Intermediate Hamiltonians for a Coulomb centre inside an attractive shell

In the continuum in three dimensions, H = −½∇² + V(r) in atomic units, with V(r) = −1/r − 0.1e^(−(r − 6)²). Bound the lowest level E with ℓ = 2 and with ℓ = 3, by splitting off a solvable Coulomb Hamiltonian H₀ and projecting the rest on N functions. Errors, in brackets, are relative to the binding energy.

Bounds are rounded outwards (lower ones down, upper ones up), and the Sturmians' κ and Z in the safe direction. Errors come from the printed numbers.

Write H = H₀ + W with W > 0. By Cauchy–Schwarz, W ≥ Σ|i⟩(B⁻¹)ᵢⱼ⟨j| for any N functions, where Bᵢⱼ = ⟨i|1/W|j⟩. Bazley takes H₀'s lowest eigenstates, so the levels are bounded below by those of an N×N matrix, but capped at the first level of H₀ that is left out. Ritz's upper bound uses ⟨i|W|j⟩ in place of B⁻¹. Integrals and eigenvalues are enclosed in interval arithmetic, and errors are measured from the middle of a validated node count's interval. The tables give that matrix's lowest eigenvalue, the cap, and the resulting bounds.

For ℓ = 2, −0.075575 < E < −0.075574, and the next level is between −0.03591 and −0.03590. The base potential −1.7/r leaves W = 0.7/r − 0.1e^(−(r − 6)²). H₀'s levels begin −289/1800, −289/3200 and −0.0578, and its first two reduced radial functions are r³e^(−17r/30) and (1 − 17r/120)r³e^(−17r/40). In the first, ⟨1/W⟩ ≈ 17.0080, whose inverse 0.0587959 replaces ⟨W⟩ ≈ 0.102629. For N = 2, with normalized functions, B ≈ [[17.0080, −0.836501], [−0.836501, 18.2294]] and B⁻¹ ≈ [[0.0589289, 0.00270410], [0.00270410, 0.0549805]].
N | matrix's lowest | cap | lower | Ritz | lower, next level
1 | −0.10176 | −289/3200 | −0.1018 (35%) | −0.0579 (23%) | −0.0904 (152%)
2 | −0.10174 | −0.0578 | −0.1018 (35%) | −0.0698 (7.6%) | −0.0578 (61%)
3 | −0.10171 | −289/7200 | −0.1018 (35%) | −0.0704 (6.8%) | −0.0402 (12%)
4 | −0.10168 | −289/9800 | −0.1017 (35%) | −0.0707 (6.4%) | −0.0385 (7.2%)
6 | −0.10162 | −289/16200 | −0.1017 (35%) | −0.0710 (6.1%) | −0.0385 (7.2%)

The deeper base −3.5/r, tuned for N = 6, has the levels −49/72, −49/128 and −0.245. In its lowest state, ⟨1/W⟩ ≈ 1.228922, whose inverse 0.813721 replaces ⟨W⟩ ≈ 0.967079. For N = 2, with normalized functions, B ≈ [[1.228922, −0.4650223], [−0.4650223, 2.660312]] and B⁻¹ ≈ [[0.871356, 0.152313], [0.152313, 0.402520]].
N | matrix's lowest | cap | lower | Ritz | lower, next level
1 | 0.1332 | −49/128 | −0.383 (407%) | 0.287 (480%) | −0.383 (967%)
2 | −0.06944 | −0.245 | −0.245 (224%) | −0.0567 (25%) | −0.245 (582%)
3 | −0.07676 | −49/288 | −0.1702 (125%) | −0.0740 (2.1%) | −0.171 (376%)
4 | −0.07685 | −1/8 | −0.1250 (65%) | −0.0741 (2.0%) | −0.1250 (248%)
6 | −0.07686 | −49/648 | −0.0769 (1.8%) | −0.0743 (1.7%) | −0.0757 (111%)
The cap sets the lower bound on E at N = 1, 2, 3 and 4.

Bound Coulomb states are not complete, but the Sturmians Sₙ, which are r³ e^(−κr) times Laguerre polynomials orthonormal in the weight 1/r, are. With a base −Z/r, they make H₀ + ½κ² diagonal, with entries κ(n + 3) − Z for n = 0, 1, …. Projecting W on Sₙ/r then proves E ≥ −½κ² if that diagonal plus B⁻¹ is positive, and no omitted entry is negative. Any Z ≥ 1.7 keeps W positive, and Z is taken about as large as the omitted entries allow. The Ritz column uses its own κ, at which −½κ² is its result. For N = 1, κ = 0.433 and Z = 1.73 give the entries −0.431 and 0.002, and B⁻¹ ≈ 0.431128 lifts the first to 0.00013. For N = 2, κ = 0.407 and Z = 2.03 give the entries −0.809, −0.402 and 0.005. Then B ≈ [[1.2267163, 0.10902540], [0.10902540, 1.0267715]], and the sum [[0.0139507, −0.0873831], [−0.0873831, 0.581205]] has determinant 0.00047.
N | κ | Z | lower | Sturmian Ritz | time
1 | 0.433 | 1.73 | −0.0938 (24%) | −0.0714 (5.5%) | 80 ms
2 | 0.407 | 2.03 | −0.0829 (9.7%) | −0.0731 (3.3%) | 0.2 s
3 | 0.3981 | 2.38 | −0.0793 (4.9%) | −0.0732 (3.1%) | 0.4 s
4 | 0.395 | 2.7 | −0.0781 (3.3%) | −0.0739 (2.2%) | 0.5 s
6 | 0.3917 | 3.5 | −0.0768 (1.6%) | −0.07465 (1.2%) | 0.9 s
From below, six Sturmians beat the best result with six bound states.

For ℓ = 3, −0.032801 < E < −0.032800, and the next level is between −0.02119 and −0.02118. With the base −1.7/r, H₀'s levels begin −289/3200, −0.0578 and −289/7200, and its first two reduced radial functions are r⁴e^(−17r/40) and (1 − 17r/200)r⁴e^(−17r/50). In the first, ⟨1/W⟩ ≈ 18.15917, whose inverse 0.0550686 replaces ⟨W⟩ ≈ 0.0639204. For N = 2, with normalized functions, B ≈ [[18.15917, −2.224901], [−2.224901, 28.13214]] and B⁻¹ ≈ [[0.0556074, 0.00439785], [0.00439785, 0.0358943]].
N | matrix's lowest | cap | lower | Ritz | lower, next level
1 | −0.03524 | −0.0578 | −0.0578 (76%) | −0.0263 (20%) | −0.0578 (173%)
2 | −0.03607 | −289/7200 | −0.0402 (23%) | −0.03251 (0.89%) | −0.0402 (90%)
3 | −0.03608 | −289/9800 | −0.0361 (10%) | −0.03263 (0.52%) | −0.0295 (39%)
4 | −0.03608 | −289/12800 | −0.0361 (10%) | −0.03263 (0.52%) | −0.0232 (9.5%)
6 | −0.03606 | −0.01445 | −0.0361 (10%) | −0.03264 (0.49%) | −0.0232 (9.5%)
The cap sets the lower bound on E at N = 1 and 2.

The deeper base −2.5/r, tuned for N = 6, has the levels −25/128, −1/8 and −25/288. In its lowest state, ⟨1/W⟩ ≈ 5.48449, whose inverse 0.182332 replaces ⟨W⟩ ≈ 0.205472. For N = 2, with normalized functions, B ≈ [[5.48449, −1.11131], [−1.11131, 8.54703]] and B⁻¹ ≈ [[0.187266, 0.0243489], [0.0243489, 0.120166]].
N | matrix's lowest | cap | lower | Ritz | lower, next level
1 | −0.01298 | −1/8 | −0.1250 (281%) | 0.0102 (131%) | −0.125 (490%)
2 | −0.03084 | −25/288 | −0.0869 (165%) | −0.0285 (13%) | −0.0869 (310%)
3 | −0.033161 | −25/392 | −0.0638 (95%) | −0.03229 (1.6%) | −0.0638 (201%)
4 | −0.033250 | −25/512 | −0.0489 (49%) | −0.03257 (0.70%) | −0.0489 (131%)
6 | −0.033250 | −1/32 | −0.03325 (1.4%) | −0.03257 (0.70%) | −0.0313 (48%)
The cap sets the lower bound on E at N = 1, 2, 3 and 4.

With Sturmians, the entries are κ(n + 4) − Z. For N = 1, κ = 0.34 and Z = 1.7 give the entries −0.34 and 0, and B⁻¹ ≈ 0.559287 lifts the first to 0.22. For N = 2, κ = 0.284 and Z = 1.7 give the entries −0.564, −0.28 and 0.004. Then B ≈ [[1.5990885, 0.26964910], [0.26964910, 1.8565256]], and the sum [[0.0770570, −0.0931097], [−0.0931097, 0.272164]] has determinant 0.012.
N | κ | Z | lower | Sturmian Ritz | time
1 | 0.34 | 1.7 | −0.0578 (76%) | −0.03210 (2.1%) | 0.1 s
2 | 0.284 | 1.7 | −0.0404 (23%) | −0.03225 (1.7%) | 0.4 s
3 | 0.2627 | 1.83 | −0.0346 (5.5%) | −0.03241 (1.2%) | 0.6 s
4 | 0.2593 | 2.07 | −0.03362 (2.5%) | −0.03256 (0.73%) | 0.8 s
6 | 0.2575 | 2.57 | −0.03316 (1.1%) | −0.03265 (0.46%) | 1.1 s
From below, six Sturmians beat the best result with six bound states.